Matching powers in a factorization for a particle on the 3-sphere

(a) A particle on the unit 3-sphere has H = −∇² + V with V = 3 cos θ − 4 cos²θ − 6 cos³θ − 9 cos⁴θ (ħ²/2m = 1), where θ is the angle from a pole. E₀ is its lowest energy. Choose the factorization so as to cancel as much of V as possible. Does it give E₀ exactly?
(b) As in (a), with V = 6 cos θ − 7 cos²θ − 12 cos³θ − 9 cos⁴θ.

Bounds are rounded outwards (lower ones down, upper ones up). Percentages come from the rounded numbers as printed.

(a) The ground state has no node, so work among functions of θ alone. Here ∇²ψ = ψ″ + 2ψ′ cot θ, with weight sin²θ. With c = cos θ ∈ [−1, 1], V = −9c⁴ − 6c³ − 4c² + 3c.

For real W(θ), integrating ‖ψ′ + Wψ‖² by parts gives H = A†A + U, with A = d/dθ + W and U = V + div W − W², where div W = W′ + 2W cot θ. As A†A ≥ 0, E₀ ≥ inf U, and a number lies under U if the difference can be written with no negative term. Take W = (ac + b) sin θ, and cancel the coefficients in U of
  c⁴: a² − 9 = 0, take a = 3
  c³: 2ab − 6 = 6b − 6 = 0, so b = 1

With W = (3c + 1) sin θ,
  div W = 12c² + 3c − 3 and W² = −9c⁴ − 6c³ + 8c² + 6c + 1
  U = −4
is constant. A annihilates χ = exp(−∫W), and χ is smooth and bounded. So E₀ = −4 exactly.

For comparison: take ψ = 1 + c + 4c², so that ψ′ = (−8c − 1) sin θ. Averaging over the normalized measure, ⟨cⁿ⁺²⟩/⟨cⁿ⟩ = (n + 1)/(n + 4) and odd moments vanish, so ⟨c²⟩ = 1/4, ⟨c⁴⟩ = 1/8, ⟨c⁶⟩ = 5/64 and ⟨c⁸⟩ = 7/128. Then
  norm = ⟨16c⁴ + 8c³ + 9c² + 2c + 1⟩ = 2 + 9/4 + 1 = 21/4
  kinetic = ⟨−64c⁴ − 16c³ + 63c² + 16c + 1⟩ = −8 + 63/4 + 1 = 35/4
  potential = ⟨−144c⁸ − 168c⁷ − 193c⁶ − 56c⁵ − 33c⁴ + 13c³ + 2c² + 3c⟩ = −63/8 − 965/64 − 33/8 + 1/2 = −1701/64
and E₀ ≤ (35/4 − 1701/64)/(21/4) = −163/48 < −3.395. That is too high by 5.0% of the zero-point energy (12.0).

(b) With c = cos θ ∈ [−1, 1], V = −9c⁴ − 12c³ − 7c² + 6c.

Take W = (ac + b) sin θ, and cancel the coefficients in U of
  c⁴: a² − 9 = 0, take a = 3
  c³: 2ab − 12 = 6b − 12 = 0, so b = 2

With W = (3c + 2) sin θ,
  div W = 12c² + 6c − 3 and W² = −9c⁴ − 12c³ + 5c² + 12c + 4
  U = −7
is constant. A annihilates χ = exp(−∫W), and χ is smooth and bounded. So E₀ = −7 exactly.

For comparison: take ψ = 1 + 3c + 8c², so that ψ′ = (−16c − 3) sin θ. Averaging over the normalized measure, ⟨cⁿ⁺²⟩/⟨cⁿ⟩ = (n + 1)/(n + 4) and odd moments vanish, so ⟨c²⟩ = 1/4, ⟨c⁴⟩ = 1/8, ⟨c⁶⟩ = 5/64 and ⟨c⁸⟩ = 7/128. Then
  norm = ⟨64c⁴ + 48c³ + 25c² + 6c + 1⟩ = 8 + 25/4 + 1 = 61/4
  kinetic = ⟨−256c⁴ − 96c³ + 247c² + 96c + 9⟩ = −32 + 247/4 + 9 = 155/4
  potential = ⟨−576c⁸ − 1200c⁷ − 1249c⁶ − 306c⁵ + 32c⁴ + 96c³ + 29c² + 6c⟩ = −63/2 − 6245/64 + 4 + 29/4 = −7541/64
and E₀ ≤ (155/4 − 7541/64)/(61/4) = −5061/976 < −5.18. That is too high by 12% of the zero-point energy (15.0).